Two electrons in a harmonic trap with a dimple, in one dimension

Two electrons (ħ = m = 1) move in the continuum on the whole line, in the potential v(x) = 0.125x² − 2 exp(−(x − 0.5)²/0.25). They have the softened Coulomb repulsion w(r) = 1/√(r² + 1). E is the lowest singlet, and E′ the lowest triplet.

Bounds, including those on v, orbital energies and Onsager's cost, are rounded outwards (lower ones down, upper ones up); a tiny safety margin can shift even round values. Tabulated gaps and the percentage recovered come from the printed numbers.

Cutting the line at ±7 with Neumann conditions can only lower E, and v ≥ 6.124 outside. With one or two electrons out there, their repulsion dropped and the rest bounded as below, the energy is at least −0.634 + 6.124 = 5.490 or 2 × 6.124 = 12.248. So a lower bound for |x| < 7 holds on the whole line, up to 5.490.

Inside the cuts, orbitals 1 to 4 have energies of at least −0.634, 0.612, 1.105, 1.614. Dropping w gives E ≥ −2 × 0.634 = −1.268.

Onsager: w is positive definite, so the two electrons with countercharges 0.9 and 1 at 0 and 0.75 have energy ≥ 0, self-terms included. In place of their repulsion, v gains 0.9w(|x|) + w(|x − 0.75|), at a cost of ½(2 + 0.9² + 1²)w(0) + 0.9w(0.75) ≤ 2.626. The new levels inside the cuts give E ≥ 2 × 0.983 − 2.626 = −0.660, recovering 74% of w's effect (about 0.824).

A preliminary trial state gives E ≤ −0.44. Bazley's inequality w ≥ P[P(w + c)⁻¹P]⁻¹P − c holds for any projection P and shift c > 0. If P keeps the orbital products with energy under the cutoff −0.44 + c, all others stay at or above −0.44, and a finite matrix gives the bound. For the orbitals (1,1) alone, ⟨w⟩ ≈ 0.834 would become 1/0.9036 − 0.3 ≈ 0.807 at c = 0.3. The cutoff −0.14 keeps one singlet and gives −0.460. The best trial state's main configurations in the first eight orbitals have these uncertified weights.
orbitals | energy | in that matrix's lowest state | in the best trial state
(1,1) | −2 × 0.634 = −1.268 | 1.0000 | 0.9929
(1,3) | −0.634 + 1.105 = 0.471 | left out | 0.0033
(1,2) | −0.634 + 0.612 = −0.022 | left out | 0.0018
(2,2) | 2 × 0.612 = 1.224 | left out | 0.0008
(1,4) | −0.634 + 1.614 = 0.980 | left out | 0.0004
all others | – | under 0.0005 | 0.0008

Rayleigh–Ritz with walls at ±7 gives upper bounds, and gaps are relative to w's effect, 0.824.
c | cutoff | Neumann states | lower | upper | gap | time
0.3 | −0.14 | 1 | −0.460 | −0.432 | 3.4% | 40 ms
1.5 | 1.06 | 4 | −0.4466 | −0.4396 | 0.85% | 30 ms
3 | 2.56 | 11 | −0.4447 | −0.4432 | 0.18% | 30 ms
5 | 4.56 | 27 | −0.44434 | −0.44400 | 0.041% | 40 ms
10 | 9.56 | 97 | −0.444250 | −0.444221 | 0.0035% | 50 ms
30 | 29.56 | 427 | −0.4442449 | −0.4442425 | 0.00029% | 0.20 s
So −0.4442449 ≤ E ≤ −0.4442425. Even without w, the enclosures of the orbital energies would leave a gap of 1.6×10⁻⁶. The trial state has ⟨w⟩ ≈ 0.808 and largest natural occupations 1.997, 0.002, under 0.001, under 0.001.

The same method encloses the other state.
state | bound without w (inside the cuts) | main orbitals and weight | lower | upper | minus E
lowest triplet | −0.022 | (1,2), 97% | 0.4816987 | 0.4817086 | [0.9259412, 0.9259535]

Other repulsions give:
w | E | E′ − E
0.1/√(r² + 1) | [−1.18291, −1.18290] | [1.21454, 1.21456]
0.25/√(r² + 1) | [−1.05841, −1.05840] | [1.16751, 1.16753]
0.5/√(r² + 1) | [−0.85205, −0.85204] | [1.08809, 1.08812]
1.5/√(r² + 1) | [−0.04455, −0.04454] | [0.76078, 0.76081]